Three spin-½ fermions on a ring with a barrier

Three spin-½ fermions (ħ = m = 1) move in the continuum on a ring of circumference 6, with −3 ≤ x ≤ 3, in the potential v(x) = 0.2χ[−0.5, 0.5], where χ is 1 on its interval and 0 elsewhere. They have the softened dipolar repulsion w(r) = 2/(r² + 0.5625)^(3/2) along the chord r = (6/π)|sin(πΔx/6)|. E is the lowest doublet without flux. What does a flux Φ of half a quantum do?

Bounds, including those on w and one-particle levels, are rounded outwards (lower ones down, upper ones up). Gaps come from the printed numbers.

The lowest one-particle levels are:
Φ | orbital | free wavenumber | energy to first order in v | certified at least
0 | 1 | 0 | 0 + 0.033 | 0.029
0 | 2, 3 | ±(1/3)π | 0.548 + 0.033 ± 0.028 | 0.553, 0.610
0 | 4, 5 | ±(2/3)π | 2.193 + 0.033 ± 0.014 | 2.212, 2.242
½ | 1, 2 | ±(1/6)π | 0.137 + 0.033 ± 0.032 | 0.138, 0.198
½ | 3, 4 | ±(1/2)π | 1.234 + 0.033 ± 0.021 | 1.245, 1.290
Dropping w gives E ≥ 2 × 0.029 + 0.553 = 0.611, and w ≥ w(6/π) ≥ 0.231 for each of three pairs raises that to 1.304.

A preliminary trial state gives E ≤ 2.81. Bazley's inequality w ≥ P[P(w + c)⁻¹P]⁻¹P − c holds for any projection P and shift c > 0. If P keeps the orbital products with energy under the cutoff 2.81 + 3c, all others stay at or above 2.81, and a finite matrix gives the bound. Projected singly, the pairs in the orbitals (1,1,2), even or odd under exchange, would trade means for harmonic means:
pair | number | ⟨w⟩ | 1/⟨1/(w + 0.15)⟩ − 0.15
(1,1) even | 1 | 1.266 | 0.560
(1,2) odd | 1.5 | 1.257 − 0.817 ≈ 0.440 | 0.338
(1,2) even | 0.5 | 1.257 + 0.817 ≈ 2.074 | 1.108
First order is about 0.611 + 1.266 + 1.5 × 0.440 + 0.5 × 2.074 ≈ 3.574. The cutoff 3.26 keeps 18 doublets and gives 2.682. The best trial state's main configurations in the first eight orbitals have these uncertified weights.
orbitals | energy | in that matrix's lowest state | in the best trial state
(1,1,2) | 2 × 0.029 + 0.553 = 0.611 | 0.7650 | 0.7354
(2,3,3) | 0.553 + 2 × 0.610 = 1.773 | 0.1430 | 0.1422
(1,2,5) | 0.029 + 0.553 + 2.242 = 2.824 | 0.0409 | 0.0486
(1,3,4) | 0.029 + 0.610 + 2.212 = 2.851 | 0.0400 | 0.0469
(1,2,3) | 0.029 + 0.553 + 0.610 = 1.192 | 0.0098 | 0.0096
(3,4,5) | 0.610 + 2.212 + 2.242 = 5.064 | left out | 0.0047
(2,4,4) | 0.553 + 2 × 2.212 = 4.977 | left out | 0.0037
all others | – | 0.0013 | 0.0089

Rayleigh–Ritz gives upper bounds, and gaps are relative to w's effect, 2.19.
c | cutoff | states | lower | upper | gap | time
0.15 | 3.26 | 18 | 2.68 | 2.89 | 9.6% | 30 ms
1 | 5.81 | 48 | 2.772 | 2.827 | 2.5% | 40 ms
3 | 11.81 | 144 | 2.7982 | 2.8020 | 0.17% | 50 ms
7 | 23.81 | 402 | 2.80060 | 2.80076 | 0.0073% | 0.11 s
15 | 47.81 | 1132 | 2.8007105 | 2.8007155 | 0.00023% | 0.74 s
So 2.8007105 ≤ E ≤ 2.8007155. The trial state has ⟨Σw⟩ ≈ 1.73 and largest natural occupations 1.592, 0.946, 0.346, 0.060.

The same method encloses the other states.
state | bound without w | main orbitals and weight | lower | upper | minus E
lowest quartet at Φ = 0 | 1.192 | (1,2,3), 98% | 2.781461 | 2.781474 | [−0.0192545, −0.0192365]
lowest doublet at Φ = ½ | 0.474 | (1,1,2), 73% | 2.6671422 | 2.6671472 | [−0.1335733, −0.1335633]
lowest quartet at Φ = ½ | 1.581 | (1,2,3), 98% | 3.164679 | 3.164692 | [0.3639635, 0.3639815]
The flux lowers the ground state by between 0.1143138 and 0.1143318. The ground state is a quartet at Φ = 0 and a doublet at Φ = ½.

Other repulsions give:
w | ground state at Φ = 0 | at Φ = ½ | shift
0.2/(r² + 0.5625)^(3/2) | doublet [0.89731, 0.89733] | doublet [0.76249, 0.76251] | [−0.13484, −0.13480]
0.5/(r² + 0.5625)^(3/2) | doublet [1.28705, 1.28710] | doublet [1.15405, 1.15409] | [−0.13305, −0.13296]
1/(r² + 0.5625)^(3/2) | doublet [1.85560, 1.85567] | doublet [1.72327, 1.72334] | [−0.13240, −0.13226]
3/(r² + 0.5625)^(3/2) | quartet [3.52037, 3.52039] | doublet [3.48015, 3.48019] | [−0.04024, −0.04018]